Three proposed lower bounds for three attracting masses, 1, 1 and 5

In the 3D continuum (ħ = 1), three particles with masses 1, 1 and 5 have
H = p₁²/2 + p₂²/2 + p₃²/10 − 1/r₁₂ − 3/r₁₃ − 2/r₂₃.
E is the bottom of the spectrum at zero total momentum, with no exchange symmetry imposed.
Test these claims.
(a) Give the pairs 2/7, 6/7 and 6/7 of their own relative kinetic energy, which divides their ground states by those numbers: E ≥ −(1/4)/(2/7) − (15/4)/(6/7) − (5/3)/(6/7).
(b) The local energy of exp(−r₁₂/2 − 5r₁₃/2 − 5r₂₃/3) is −17/3 − (5/4)·cos θ₁ − (5/6)·cos θ₂ − (5/6)·cos θ₃, with θᵢ the angle at i. A triangle's cosines sum to at most 3/2, at 60°, so E ≥ −17/3 − (5/4 + 5/6 + 5/6)/2.
(c) The local energy of exp(−r₁₂/4 − 5r₁₃/4 − 5r₂₃/6) is at least its value for a large triangle, where the 1/r terms vanish and no cosine exceeds 1: E ≥ (−1/4 − 15/4 − 5/3 − 5/4 − 5/6 − 5/6)/4.

Final and intermediate bounds are rounded outwards (lower ones down, upper ones up), with their coefficients rounded in the safe direction. Gaps come from the printed bounds.

1. A trial state. Any state's mean energy bounds E from above. Put r₁₂ = x + y, r₁₃ = x + z, r₂₃ = y + z, with volume r₁₂r₁₃r₂₃ dx dy dz. For the weight exp(−αx − βy − γz), let Π = αβγ. In units of 1/Π³, the overlap (the integral of 1) is 2(α + β + γ)(αβ + αγ + βγ) − 4Π, and the integral of 1/r₁₂ is 2α²β² + (α + β + γ)Π. By parts, ψ = e^(−F) has ⟨p²⟩ = ⟨∇²F⟩/2. Take ψ = exp(−r₁₂/2 − 3r₁₃ − 2r₂₃).
ψ² has (α, β, γ) = (7, 5, 10), Π = 350 and overlap 2·22·155 − 4·350 = 5420. 1/r₁₂ gives 2·35² + 7700 = 10150, 1/r₁₃ gives 2·70² + 7700 = 17500 and 1/r₂₃ gives 2·50² + 7700 = 12700.
Then p₁² gives (1/2)·10150 + 3·17500 = 57575, p₂² gives (1/2)·10150 + 2·12700 = 30475 and p₃² gives 3·17500 + 2·12700 = 77900. The kinetic energy is (1/2)·57575 + (1/2)·30475 + 0.1·77900 = 51815 and the net attraction is 10150 + 3·17500 + 2·12700 = 88050.
Multiplying the exponents by λ gives ⟨H⟩ ≤ 9.5600λ² − 16.245λ. At λ ≈ 0.8496, E ≤ −16.245²/(4·9.5600) ≤ −6.901.

2. A bound that holds. Each of these momenta is conjugate to its pair's separation, and is squared using p₁ + p₂ + p₃ = 0:
k₁₂ = p₁/3 − 2p₂/3, k₁₂² = p₁²/3 + 2p₂²/3 − 2p₃²/9
k₁₃ = 0.8p₁ − p₃/5, k₁₃² = 0.8p₁² − 0.16p₂² + p₃²/5
k₂₃ = 0.9p₂ − p₃/10, k₂₃² = −0.09p₁² + 0.9p₂² + p₃²/10
The kinetic energy is at least 0.267k₁₂² + 0.565k₁₃² + 0.458k₂₃², term by term:
p₁²: (1/3)·0.267 + 0.8·0.565 − 0.09·0.458 ≤ 1/2
p₂²: (2/3)·0.267 − 0.16·0.565 + 0.9·0.458 ≤ 1/2
p₃²: −(2/9)·0.267 + 0.2·0.565 + 0.1·0.458 ≤ 0.1
As ak² − g/r ≥ −g²/(4a), E ≥ −(1/0.267 + 9/0.565 + 4/0.458)/4 ≥ −7.103.

3. The claims.
(a) comes to −7.195 (rounded down), and is sound. At zero total momentum the pairs' kinetic energies add up to the total with the weights (mᵢ + mⱼ)/7, which are 2/7, 6/7 and 6/7.
(b) comes to −7.125. That's true, as E ≥ −7.103, but the argument fails. With unequal weights the equilateral triangle isn't the worst: the cosine terms reach ((5/4)·(5/6)/(5/6) + (5/4)·(5/6)/(5/6) + (5/6)·(5/6)/(5/4))/2 ≈ 1.528, not 1.458.
(c) comes to −2.146 (rounded down), and is false: the trial state lies at least 4.755 below it. Those exponents are half the cusp values, so −1/(2r₁₂) − 3/(2r₁₃) − 1/r₂₃ is left over and the local energy has no lower bound.

Result: −7.103 ≤ E ≤ −6.901. Relative to the trial state's total binding, 6.901, the gaps are 2.9% (shared kinetic energy) and 4.3% (claim (a)).